Raising a lower bound one Pauli string at a time: one N=O bond and two lone pairs of thionitrous acid with its S–N bond stretched to 2.90 Å

Thionitrous acid (HNOS, SMILES SN=O), with its S–N bond stretched from 1.68 to 2.90 Å. It lies in the xy plane. Bond lengths in Å: N–O 1.20. We keep 8 electrons in 6 atom-centred combinations of RHF/cc-pVDZ orbitals, and freeze the other 24. They are 1 = sp(N→O), 2 = sp(O→N), 3 = sp(N), 4 = pz(N), 5 = pz(O), 6 = p(O).

We keep only the states in which each of the orbital pairs (1, 2) and (4, 5) holds one up and one down electron. Orbitals 3 and 6 stay full. Each electron is then a qubit, which is 0 in the first orbital of its pair and 1 in the second. Qubits 1 and 2 are the pairs' up electrons, and 3 and 4 their down electrons. Leaving out states can only raise the energy, so a lower bound for these qubits is not one for the whole active space. In Pauli strings, with rounded coefficients in millihartree and without its constant or any very small terms, H is defined as the average of this sum and its image under the exchange of qubits 1 ↔ 3 and 2 ↔ 4:
−1474 X1 + 345 Z1 − 351 X2 + 268 Z2 − 10 X1X2 + 8 X1Z2 − 19 Y1Y2 + 229 Z1Z2 + 22 X1X3 + 11 X1Z3 + 201 Z1Z3 + 15 X1X4 + 6 X1Z4 + 3 Z1X4 + 306 Z1Z4 + 6 X2X4 + 2 X2Z4 + 197 Z2Z4

E₀ is the lowest eigenvalue of this H. Its energy is linear in the moments, the expectation values of Pauli strings. As H is real, we can take the state to be real, so that strings with an odd number of Y's have moment zero. We also average the state over the exchange, so that a string and its image have the same moment. Minimizing ⟨H⟩ over all values of the moments that meet a chosen set of necessary conditions is a semidefinite program, and gives a lower bound (the moment or sum-of-squares hierarchy, or bootstrap).

The conditions that we impose are:
- Box bounds: every moment is within ±1.
- The square O†O has ⟨O†O⟩ ≥ 0 for every real combination O of the operators in a chosen basis, so that their moment matrix ⟨A†B⟩ is positive semidefinite. The basis can hold 1 and any string, times i if it has an odd number of Y's. Products follow from X² = Y² = Z² = 1, XY = iZ, YZ = iX and ZX = iY. A moment enters the program when it first appears in H or in a condition, so a larger basis can bring new unknowns. So we test a candidate on the known part of its matrix, leaving out the operators whose products with it are new moments.

This H is small enough to diagonalize, so we do that first. To make a trial state, we take the main kets of the exact lowest state, and optimize and round their amplitudes. This trial state, which we don't normalize, gives an upper bound. Its kets give the qubits in order, with Z = 1 on 0 and Z = −1 on 1.
ψ = 50|1110⟩ + 50|1011⟩ + 49|1100⟩ + 49|0011⟩ + 45|0110⟩ + 45|1001⟩ + 44|1101⟩ + 44|0111⟩ + 41|0101⟩ + 36|1111⟩ + 33|0100⟩ + 33|0001⟩ + 27|1010⟩ + 20|1000⟩ + 20|0010⟩ + 11|0000⟩
Its energy is U ≈ −1928.579. By the gap we mean U minus the lower bound, and by a gain or loss a rise or fall of the lower bound. We also use E₀ to judge our progress and decide when to stop.

We start with these operators in the basis:
Basis: 1, X1, Z1, X2, Z2, X3, Z3, X4, Z4
The bound is then −2336.

At each step we look for single operators or small groups that would rule out the current minimizer, and shortlist them, mainly by cheap estimates that use ψ. We try each candidate by solving again, and keep the one that raises the bound most per operator. Those that we show or work through are picked afterwards: the winner, and a sample that favours large gains and violations. Choices are made before rounding, and ties or very near ties are broken arbitrarily. Gains, losses and computed bounds follow from the rounded gaps, so a very small gain or loss shows as zero. Moments, matrix entries, weights and other diagnostics are each rounded from unrounded values, so they can disagree in the last digits, or show as zero when small. Numbers are computed in floating point unless they are called proved. Proved bounds are rounded outwards, and the windows between them come from the printed numbers. By the minimizer we mean the optimal moments, taken near their analytic centre if they aren't unique.

The dual solution is a certificate: it writes ⟨H⟩ as the bound plus nonnegative terms, such as weighted squares. A term's slack is its value in ψ, so the slacks add up to the gap and show where the bound, or ψ, falls short. In a tight certificate, an operator's square can therefore have a large weight only if the operator nearly annihilates ψ. A certificate's split into squares isn't unique, so squares that we quote in different places can come from different splits.

Step 1. The gap is 407. We try 50 candidates, and show 14.
Terms with most slack, taking at most one from each block: the square of Z1 + Z3 + 0.84 Z2 + 0.84 Z4 + … with weight 101 has 218.
(a) The minimizer has ⟨Z1Z2⟩ = 1.00 (−0.01 in ψ), ⟨Y1Y2⟩ = 1 (0.09 in ψ; coefficient −19 in ⟨H⟩, counting every term with this moment) and ⟨X1X2⟩ = 1.00. For O = X3 − X4 + iY3Z4,
⟨O†O⟩ = 3 − 2⟨X1X2⟩ − 2⟨Z1Z2⟩ − 2⟨Y1Y2⟩ = 3.00 − 2.00 − 2.00 − 2.00 = −3.00, against 1.1 in ψ.
Adding iY3Z4 gains 97.
(b) The minimizer has ⟨X1⟩ = 0.99. For O = Z1 − 0.7 iY1 − 0.7 Z2,
⟨O†O⟩ = 1.98 − 1.4⟨X1⟩ − 1.4⟨Z1Z2⟩ = 1.98 − 1.39 − 1.40 = −0.81, against 0.63 in ψ.
Adding iY1 gains 258.
Gains from other candidates: iY1 and iY2 → 397; iY3 → 258; iY3 and iY4 → 397; iY4 → 189; iY1X2 → 175; Z1Z3 → 131; Z2X4 → 77; Z2Z4 → 105; iX3Y4 → 174; X3Z4 and Z3X4 → 92; iY3X4 → 175; Z1X2X3 → 100.
We keep iY1. To see why iY1 and Z1 go together, note that iY1|0011⟩ = Z1|1011⟩. These kets have amplitudes 49 and 50 in ψ, so they cancel in iY1 − 0.98 Z1. Its square averages to 0.051 in ψ, against 1.0 for iY1 alone. The new certificate has iY1 in the square of Z1 − 0.98 iY1 + 0.2 Z4 + 0.17 + …, with weight 707, and its cross terms with iY1 supply −1391 of the coefficient −1474 of ⟨X1⟩ in ⟨H⟩.

Step 2. The gap is 148.7. We try 50 candidates, and show 9.
(a) The minimizer has ⟨Y1Y2⟩ = 1 (0.09 in ψ; coefficient −19 in ⟨H⟩), ⟨X1⟩ = 0.98, ⟨X2⟩ = 0.98 and ⟨Z1Z2⟩ = 0.10. For O = iY1 − iY2 − 0.6 Z1 + 0.6 Z2,
⟨O†O⟩ = 2.72 − 2⟨Y1Y2⟩ − 1.2⟨X1⟩ − 1.2⟨X2⟩ − 0.72⟨Z1Z2⟩ = 2.72 − 2.00 − 1.18 − 1.18 − 0.07 = −1.71, against 0.30 in ψ.
Adding iY2 gains 138.6.
(b) The minimizer has ⟨X1X4⟩ = 0.96. For O = X4 − 0.7 X1 − 0.7 Y1Y2X4,
⟨O†O⟩ = 1.98 − 1.4⟨X1X4⟩ − 1.4⟨Y1Y2⟩ = 1.98 − 1.34 − 1.40 = −0.76, against 0.62 in ψ.
Adding Y1Y2X4 would bring in the new moments ⟨Y1Y2X4⟩, ⟨Y1Y2X3X4⟩ and ⟨Y1Y2Z3X4⟩. It gains 17.4.
Gains from other candidates: iY4 → 121.4; iX1Y2 → 108.6; Y1Y2 → 18.4; iX2Y4 → 16.0; iY2X4 → 16.0; iZ2Y4 → 118.7; Z2Z4 → 118.3.
We keep iY2. Note that iY2|0111⟩ = Z2|0011⟩. These kets have amplitudes 44 and 49 in ψ, so they cancel in iY2 − 0.9 Z2. Its square averages to 0.21 in ψ, against 1.0 for iY2 alone. The new certificate has iY2 in the square of Z2 − 0.88 iY2 + 0.47 Z4 + 0.33 + …, with weight 180, and its cross terms with iY2 supply −318 of the coefficient −351 of ⟨X2⟩ in ⟨H⟩.

Step 3. The gap is 10.12. We try 50 candidates, and show 10.
Terms with most slack: the square of Z2 − 0.83 iY2 + 0.51 Z4 + 0.73 + … with weight 103 has 5.8.
The minimizer has ⟨X1X2⟩ = 0.918 (0.87 in ψ; coefficient −10 in ⟨H⟩), ⟨Z2Z4⟩ = −0.37 (−0.31 in ψ), ⟨X1Z2⟩ = −0.25 and ⟨X2Z4⟩ = −0.25. For O = X3 − X4 + 0.4 iZ2Y4 + 0.3 Z4,
⟨O†O⟩ = 2.25 − 2⟨X1X2⟩ + 0.6⟨X1Z2⟩ + 0.8⟨Z2Z4⟩ + 0.24⟨X2Z4⟩ = 2.250 − 1.836 − 0.150 − 0.296 − 0.060 = −0.092, against 0.066 in ψ.
Adding iZ2Y4 would bring in the new moments ⟨Y2Y4⟩ and ⟨Y1Z2Y4⟩. It gains 6.56.
Gains from other candidates: X1X2 → 1.37; iY1X2 and Z1X2 → 2.46; iY1X3 → 0.99; X2X4 → 3.42; iX2Y4 → 0.29; Z2Z4 → 6.34; iX3Y4 → 1.91; X1Z2Z4 → 3.54; X2X3X4 → 1.70.
We keep iZ2Y4.

Step 4. The gap is 3.56. We try 50 candidates, and show 9.
Terms with most slack: the square of Z1 − 0.88 iY1 − 0.56 X1 + 1.61 + … with weight 38 has 1.8.
The minimizer has ⟨X1X3⟩ = 0.902 (0.96 in ψ; coefficient 22 in ⟨H⟩) and ⟨X1⟩ = 0.971. For O = X1 + X3 − X1X3 − 1,
⟨O†O⟩ = 4 + 4⟨X1X3⟩ − 8⟨X1⟩ = 4.000 + 3.608 − 7.768 = −0.160, against 0.060 in ψ.
Adding X1X3 would bring in the new moments ⟨X1X2X3⟩ and ⟨X1Z2X3⟩. It gains 1.28.
Gains from other candidates: iY1X2 → 0.45; X1X4 → 0.64; X2X3 → 0.64; iY2X3 → 0.29; X2X4 → 0.77; iY2X4 → 0.49; Z2X4 → 0.14; iY3X4 → 0.06.
We keep X1X3.

In tables, O combines the new operators, and perhaps some already in the basis, so that its square has a negative average at the minimizer.

Step 5. The gap is 2.280. We try 51 candidates, and show 7.
Terms with most slack: the square of X4 − 0.99 Z1 + 0.97 iY1 − 1.03 + … with weight 14 has 0.9.
The off-diagonal moments that lower the minimizer's energy most, relative to ψ, are ⟨X2X4⟩ = 0.81 (0.91 in ψ; coefficient 6 in ⟨H⟩), ⟨X1X4⟩ = 0.84 (0.88 in ψ; coefficient 15 in ⟨H⟩) and ⟨X1X3⟩ = 0.948 (0.964 in ψ; coefficient 22 in ⟨H⟩).
add | O | ⟨O†O⟩ | in ψ | gain
iY4 | Z4 + 0.9 Z2 − 0.7 iY2 − 0.7 iY4 + 0.4 X2 | −0.058 | 0.062 | 0.366
iY1X4, Z1X4 | iY1 − Z1 − iY1X4 + Z1X4 | −0.073 | 0.062 | 0.335
iZ1Y4 | (no short one found with round coefficients and a sizeable violation) | – | – | 0.553
X2X4 | X4 + 0.9 X2 − 0.9 X2X4 − 0.5 iZ2Y4 − 0.9 | −0.15 | 0.069 | 0.541
Y2Y4 | iZ2Y4 − 0.9 X4 + 0.7 Y2Y4 + 0.4 Z4 + 0.7 | −0.058 | 0.062 | 0.098
X1X2X3 | X3 + 0.8 X2 − 0.8 X1X2X3 + 0.1 Z1 − 1 | −0.033 | 0.074 | 0.124
X1Z2Z4 | X1 + 0.8 X1Z2Z4 − 0.7 X2 − 0.43 iZ2Y4 + 0.4 Z2 + 0.18 Z4 | −0.0071 | 0.062 | 0.009
We keep iZ1Y4.

Step 6. The gap is 1.727. We try 50 candidates, and show 7.
add | O | ⟨O†O⟩ | in ψ | gain
iY4 | Z1 + Z4 − 0.9 iY1 − 0.9 iY4 + 0.4 Z2 + 0.4 X4 | −0.13 | 0.059 | 0.275
Y1Y4 | Y1Y4 + iZ1Y4 + 0.9 X3 − 0.9 X4 + 0.4 Z4 + 0.4 iZ2Y4 | −0.21 | 0.092 | 0.215
Z1Z4 | X1X3 + 0.7 iZ1Y4 − 0.7 Z1Z4 − 0.3 iY1 − 1 | −0.020 | 0.16 | 0.028
Z2Z4 | Z2Z4 − 0.7 X2 − 0.7 iZ2Y4 + 0.4 iY2 + 0.9 | −0.032 | 0.062 | 0.020
iX3Y4 | iY1 − Z1 − 0.9 Z4 + 0.9 iX3Y4 − 0.4 Z2 − 0.4 X4 | −0.21 | 0.092 | 0.285
iY3Z4 | (no short one found with round coefficients and a sizeable violation) | – | – | 0.340
Z1X3Z4 | X3 − X1X3 + 0.6 Z1X3Z4 − 0.5 iZ1Y4 + 0.3 iY1 | −0.056 | 0.10 | 0.112
We keep iY3Z4.

Step 7. The gap is 1.387. We try 50 candidates, and show 6.
Off the diagonal, the energy is lowered most by ⟨X2X4⟩ = 0.85 (0.91 in ψ; coefficient 6 in ⟨H⟩), ⟨X1X3⟩ = 0.949 (0.964 in ψ; coefficient 22 in ⟨H⟩), ⟨X1X4⟩ = 0.859 (0.877 in ψ; coefficient 15 in ⟨H⟩) and ⟨Y1Y2⟩ = 0.099 (0.095 in ψ; coefficient −19 in ⟨H⟩).
add | O | ⟨O†O⟩ | in ψ | gain
X1Z3 | X1 + 0.9 X3 − 0.9 X1X3 + 0.4 Z3 − 0.4 X1Z3 − 1 | −0.0047 | 0.040 | 0.052
iZ1Y3 | (no short one found with round coefficients and a sizeable violation) | – | – | 0.275
Y1Y4 | iZ1Y4 − 0.9 X4 + 0.9 Y1Y4 + 0.8 X3 + 0.4 Z4 + 0.4 iZ2Y4 | −0.16 | 0.057 | 0.150
Z2X4 | Z2 − 0.5 iY2 − 0.5 Z2X4 + 0.4 Z4 + 0.2 X2 + 0.2 iZ2Y4 | −0.012 | 0.026 | 0.023
iX3Y4 | iY1 − Z1 − 0.9 Z4 + 0.8 iX3Y4 − 0.4 Z2 − 0.4 X1X3 | −0.17 | 0.060 | 0.166
Y1X3Y4 | X4 − 0.9 iZ1Y4 − 0.8 Y1X3Y4 − 0.4 Z4 − 0.4 iZ2Y4 − 1 | −0.15 | 0.062 | 0.157
We keep iZ1Y3.

Step 8. The gap is 1.112. We try 51 candidates, and show 6.
add | O | ⟨O†O⟩ | in ψ | gain
iY3 | Z2 − iY3 + Z3 − 0.8 iY2 + 0.4 Z4 + 0.4 X1X3 | −0.14 | 0.049 | 0.177
iY4 | Z1 + Z4 − 0.9 iY1 − 0.9 iY4 + 0.4 Z2 + 0.4 X4 | −0.14 | 0.059 | 0.213
Z1Z3 | iZ1Y3 − 0.9 X3 + 0.9 X1X3 − 0.9 Z1Z3 − 0.2 iY1 − 0.1 iZ1Y4 | −0.056 | 0.044 | 0.033
iZ2Y3, Z2Z3, Z1Z2X3 | iZ2Y3 − Z2Z3 + 0.4 X2 − 0.2 Z2 − 0.1 Z1Z2X3 − 0.5 | −0.023 | 0.071 | 0.238
iX3Y4 | Z1 − 0.9 iY1 + 0.8 Z4 − 0.7 iX3Y4 + 0.4 Z2 + 0.4 X4 | −0.043 | 0.050 | 0.077
Y2X3Y4 | X4 − iZ2Y4 − 0.8 X3 − 0.6 Y2X3Y4 − 0.5 Z4 − 0.15 iZ1Y4 | −0.015 | 0.079 | 0.030
We keep iY4. Note that iY4|1101⟩ = Z4|1100⟩. These kets have amplitudes 44 and 49 in ψ, so they cancel in iY4 − 0.9 Z4. Its square averages to 0.21 in ψ, against 1.0 for iY4 alone. The new certificate has iY4 in the square of Z4 − 0.91 iY4 + 0.54 Z2 + 0.34 X4 + …, with weight 41, and its cross terms with iY4 supply −73 of the coefficient −351 of ⟨X2⟩ in ⟨H⟩.

Step 9. The gap is 0.899. We try 50 candidates, and show 3.
Terms with most slack: the square of Z1 − 0.95 iY1 + 0.35 Z4 + 0.35 Z2 + … with weight 475 has 0.50.
add | O | ⟨O†O⟩ | in ψ | gain
iY1X4 | (no short one found with round coefficients and a sizeable violation) | – | – | 0.337
Y2Y3, iY2Z3, iY2Z4 | iY2Z3 + 0.96 Y2Y3 + 0.43 iY4 − 0.4 Z4 − 0.22 X3 + 0.01 iY2Z4 | −0.0022 | 0.022 | 0.324
Y2Y4 | iY1 − Z1 − 0.5 Y2Y4 − 0.4 iZ2Y4 − 0.2 iY4 − 0.14 Z3 | −0.018 | 0.010 | 0.099
We keep iY1X4.

Step 10. The gap is 0.562. We try 50 candidates, and show 8.
Terms with most slack: the square of Z1 − iY1 + 0.22 Z4 + 0.22 + … with weight 703 has 0.31.
add | O | ⟨O†O⟩ | in ψ | gain
iY2X4 | iY2X4 − 0.9 iY2 + 0.5 iY1 − 0.5 iY1X4 + 0.3 Z4 − 0.2 iZ2Y4 | −0.037 | 0.022 | 0.100
Y2Y4 | iY1 − Z1 − 0.5 Y2Y4 − 0.4 iZ2Y4 − 0.2 iY4 − 0.1 Z3 | −0.024 | 0.011 | 0.062
iZ1Z2Y3 | iY4 − 0.9 Z4 − 0.4 iY2 − 0.2 X4 − 0.1 iY1X4 + 0.08 iZ1Z2Y3 | −0.0033 | 0.0089 | 0.058
iX1Y2X4 | iY1 − Z1 − 0.4 iY2 + 0.3 iX1Y2X4 − 0.14 X1X3 − 0.1 Z3 | −0.013 | 0.0081 | 0.090
X1Y2Y4 | iY1 − 0.86 Z1 − 0.4 X1Y2Y4 − 0.34 iZ2Y4 − 0.2 iY4 − 0.1 iY1X4 | −0.0057 | 0.022 | 0.068
Z1Y2Y4 | X1 − 0.5 iY1X4 + 0.4 Z1 − 0.26 Z1Y2Y4 − 0.13 iZ1Y3 − 0.95 | −0.0047 | 0.011 | 0.098
Z2Y3Y4 | iY1 − Z1 − 0.7 iY2 + 0.6 Z2 + 0.14 iY4 − 0.14 Z2Y3Y4 | −0.0052 | 0.025 | 0.156
Y1Y2Z3X4 | iY4 − 0.9 Z4 − 0.4 iY2 − 0.2 X4 − 0.1 iY1X4 − 0.1 Y1Y2Z3X4 | −0.0038 | 0.012 | 0.056
We keep Z2Y3Y4.

Step 11. The gap is 0.406. We try 51 candidates, and show 9.
add | O | ⟨O†O⟩ | in ψ | gain
iZ2Y3, Z2Z3 | iY2 − iZ2Y3 + Z2Z3 − 0.8 Z2 − 0.5 iY4 − 0.1 X3 | −0.011 | 0.027 | 0.124
Y1Y2Z4 | iY1X4 − 0.8 X1X3 − 0.7 Z1 − 0.6 X1 + 0.5 Y1Y2Z4 + 1.3 | −0.037 | 0.025 | 0.061
Z1Y2Y4 | X1X3 − iY1X4 + 0.9 Z1 − 0.4 Z1Y2Y4 − 0.2 Z2Y3Y4 − 0.9 | −0.017 | 0.067 | 0.106
iY1X3X4 | iY1X4 − iY1X3X4 + 0.8 X1 − 0.8 X1X3 + 0.2 Z2Y3Y4 | −0.019 | 0.055 | 0.040
iY2Y3Y4 | Z2Y3Y4 − 0.9 iY2Y3Y4 + 0.8 iY1X4 − 0.7 Z1 − 0.3 iY3Z4 − 0.2 iZ1Y4 | −0.022 | 0.17 | 0.082
Y2Z3Y4 | Y2Z3Y4 − Z2Y3Y4 + 0.6 iY1 − 0.6 iY1X4 − 0.3 Z3 + 0.2 iY3Z4 | −0.078 | 0.070 | 0.151
iZ2Z3Y4 | Z2Y3Y4 + iZ2Z3Y4 + 0.6 iY1X4 − 0.5 Z1 + 0.1 iZ2Y4 | −0.079 | 0.071 | 0.119
X1Z2Y3Y4 | Z2Y3Y4 − X1Z2Y3Y4 + 0.6 iY1X4 − 0.5 iY1 | −0.069 | 0.080 | 0.054
iX1Z2Y3Z4 | Z1 − iY1X4 − Z2Y3Y4 − iX1Z2Y3Z4 | −0.17 | 0.33 | 0.061
We keep Y2Z3Y4. Note that Y2Z3Y4|1101⟩ = Z2Y3Y4|1011⟩. These kets have amplitudes 44 and 50 in ψ, so they cancel in Y2Z3Y4 − 0.88 Z2Y3Y4. Its square averages to 0.23 in ψ, against 1.0 for Y2Z3Y4 alone.

Step 12. The gap is 0.255. We try 50 candidates, and show 6.
add | O | ⟨O†O⟩ | in ψ | gain
X1Z3 | (no short one found with round coefficients and a sizeable violation) | – | – | 0.069
iX3Y4 | iY1 − 0.98 Z1 − 0.45 iY4 + 0.33 iX3Y4 − 0.14 X1X3 − 0.06 Z3 | −0.0012 | 0.0081 | 0.010
iY1Y2Y4 | X3 − X1X3 + 0.55 iY1X4 − 0.46 iY1 + 0.26 iY1Y2Y4 − 0.1 iZ1Y3 | −0.0019 | 0.014 | 0.010
Y1Y2Z4 | iY1X4 − 0.8 iY1 + 0.8 X3 − 0.8 X1X3 + 0.4 Y1Y2Z4 − 0.13 iZ1Y4 | −0.0070 | 0.019 | 0.018
iY1X3Z4, Z1X3Z4 | iY1X3Z4 − Z1X3Z4 − 0.7 iY4 + 0.44 Z4 + 0.3 iY2 + 0.1 iY3Z4 | −0.011 | 0.0086 | 0.044
iZ1X3Y4 | X1 − X1X3 − 0.8 iZ1Y4 + 0.8 iZ1X3Y4 + 0.1 Z3 | −0.018 | 0.025 | 0.032
We keep X1Z3. The new certificate has X1Z3 in the square of iY1 − 0.98 Z1 − 0.09 X1Z3 − 0.14 + …, with weight 479.

With 12 operators added, the bound is −1928.765 and the gap is 0.186. We stop here, because little is left to gain in this way.

Putting every allowed operator into the basis would leave a gap of 0.093.

To see which of the first 11 choices still matter, we take each out of the final basis in turn:
operators | gain when added | loss if removed now
iY1 | 258 | 37.5
iY2 | 138.6 | 2.642
iZ2Y4 | 6.56 | 4.05
X1X3 | 1.28 | 0.469
iZ1Y4 | 0.553 | 0.135
iY3Z4 | 0.340 | 0.053
iZ1Y3 | 0.275 | 0.267
iY4 | 0.213 | 0.640
iY1X4 | 0.337 | 0.428
Z2Y3Y4 | 0.156 | 0.238
Y2Z3Y4 | 0.151 | 0.132

The sum-of-squares certificate for the conditions that we chose, rounded to rational numbers and verified in exact arithmetic, proves E₀ ≥ −1928.766. These are some of its main squares:
weight | operator | slack
737 | iY1 − 0.98 Z1 − 0.17 Z4 − 0.2 + … | 0.123
114 | Z2 − 0.84 iY2 + 0.68 Z4 + 0.36 + … | 0.031
29 | iY4 − 0.94 Z4 − 0.46 iY2 + 0.36 X2 + … | 0.012
10 | X2 − 0.77 X3 − 0.7 iZ2Y4 − 0.75 + … | 0.002
1.8 | X1X3 − 0.9 X3 + 0.64 Y2Z3Y4 − 0.61 Z2Y3Y4 + … | 0.018
Note that Z1|0011⟩ = iY1|1011⟩. These kets have amplitudes 49 and 50 in ψ, so they cancel in Z1 − 0.98 iY1. Its square averages to 0.051 in ψ, against 1.0 for Z1 alone.

With the trial state, we have proved −1928.766 ≤ E₀ ≤ −1928.579, a window of 0.187. Our earlier diagonalization gave E₀ ≈ −1928.672, so the lower bound is off by 0.094 and the upper by 0.093.